A semiclassical series with a proved remainder for a deep well in hyperbolic space

(a) A particle in three-dimensional hyperbolic space of curvature −1 has H = −∇² + V with V = g²F² and F = (2 cosh²r − 1) tanh r (ħ²/2m = 1), where r is the distance from a fixed point. E₀ is its lowest energy. Enclose E₀ for every g > 0.
(b) As in (a), with F = (3 cosh²r − 1) tanh r.
(c) As in (a), with F = (4 cosh²r − 1) tanh r.

Bounds are rounded outwards (lower ones down, upper ones up). Percentage gaps come from the rounded numbers as printed.

(a) The ground state has no node, so work among radial states. Here ∇²ψ = ψ″ + 2ψ′ coth r, with weight sinh²r. Put y = sech²r ∈ (0, 1], so that y′ = −2y tanh r, tanh²r = 1 − y.

If exp(−∫W) decays, E₀ lies between the extremes of the local energy U = V + div W − W², where div W = W′ + 2W coth r. With W = gF + W₁, U = g(div F − 2FW₁) + A, where A = div W₁ − W₁². F grows while the corrections stay bounded, so the decay is assured.

Here div F = 8/y − 4 − y, which is 3 where F = 0. W₁ = −((8 + y)/(2(y − 2))) tanh r makes the bracket equal to that everywhere, and A = −y(−16 − 39y + y²)/(4(y − 2)²). Now
  (2 − y)²A = 4y + 39y²/4 − y³/4 = y²(39/4 − y/4) + 4y ≥ 0
  (2 − y)²(27/2 − A) = 54 − 58y + 15y²/4 + y³/4 = (1 − y)[(1 − y)(17/4 + y/4) + 199/4] ≥ 0
so 3g ≤ E₀ ≤ 3g + 27/2.

At three couplings, the last bounds on E₀ and their gap as a share of the energy itself are
g | lower | upper | numerical (uncertified) | gap
8 | 24.0 | 37.5 | 33.6 | 40%
32 | 96.0 | 109.5 | 107.8 | 13%
128 | 384.0 | 397.5 | 397.0 | 3.4%

(b) Here div F = 12/y − 5 − y, which is 6 where F = 0. W₁ = −((12 + y)/(2(y − 3))) tanh r makes the bracket equal to that everywhere, and A = −y(−96 − 61y + y²)/(4(y − 3)²). Now
  (3 − y)²A = 24y + 61y²/4 − y³/4 = y²(61/4 − y/4) + 24y ≥ 0
  (3 − y)²(39/4 − A) = 351/4 − 165y/2 − 11y²/2 + y³/4 = (1 − y)[y(21/4 − y/4) + 351/4] ≥ 0
so 6g ≤ E₀ ≤ 6g + 39/4.

At three couplings, the last bounds on E₀ and their gap as a share of the energy itself are
g | lower | upper | numerical (uncertified) | gap
4 | 24.0 | 33.8 | 31.6 | 31%
16 | 96.0 | 105.8 | 104.9 | 9.3%
64 | 384.0 | 393.8 | 393.5 | 2.5%

(c) Here div F = 16/y − 6 − y, which is 9 where F = 0. W₁ = −((16 + y)/(2(y − 4))) tanh r makes the bracket equal to that everywhere, and A = −y(−224 − 83y + y²)/(4(y − 4)²). Now
  (4 − y)²A = 56y + 83y²/4 − y³/4 = y²(83/4 − y/4) + 56y ≥ 0
  (4 − y)²(17/2 − A) = 136 − 124y − 49y²/4 + y³/4 = (1 − y)[y(12 − y/4) + 136] ≥ 0
so 9g ≤ E₀ ≤ 9g + 17/2.

Next add W₂/g, with W₂ = (A − 17/2)/(2F) = −(y(−544 − 48y + y²)/(8(y − 4)³)) tanh r. Then U = 9g + 17/2 + B/g − W₂²/g², where B = div W₂ − 2W₁W₂ = −y(−8704 + 10272y + 3696y² + 55y³)/(8(y − 4)⁴). Now
  (4 − y)⁴(B + 197/24) = 6304/3 − 3040y/3 − 496y² − 1780y³/3 + 4y⁴/3 = (1 − y)[y²(592 − 4y/3) + 1088y + 6304/3] ≥ 0
  (4 − y)⁴(3/2 − B) = 384 − 1472y + 1428y² + 438y³ + 67y⁴/8 = (4232/3)(y − 12/23)² + 52y²/3 + 438y³ + 67y⁴/8 ≥ 0
  (4 − y)⁶(11/16 − W₂²) = 2816 − 4224y − 1984y² + 2928y³ + 962y⁴ + 4y⁵ − 53y⁶/64 + y⁷/64 = (1/64)y⁵(y − 53/2)² + (y − 4/5)²[y²(30427/32 − 1785y/256) + 71261y/16 + 106939/25] + 256(y − 1/2)² + 8976/625 + 3207y/125 ≥ 0
so 9g + 17/2 − 197/(24g) − 11/(16g²) ≤ E₀ ≤ 9g + 17/2 + 3/(2g).

The earlier formula gives the better upper bound at g = 2, 8 and 32. At three couplings, the best bounds on E₀ and their gap as a share of the energy itself are
g | lower | upper | numerical (uncertified) | gap
2 | 22.2 | 26.5 | 24.6 | 17%
8 | 79.46 | 80.50 | 79.72 | 1.3%
32 | 296.242 | 296.500 | 296.264 | 0.087%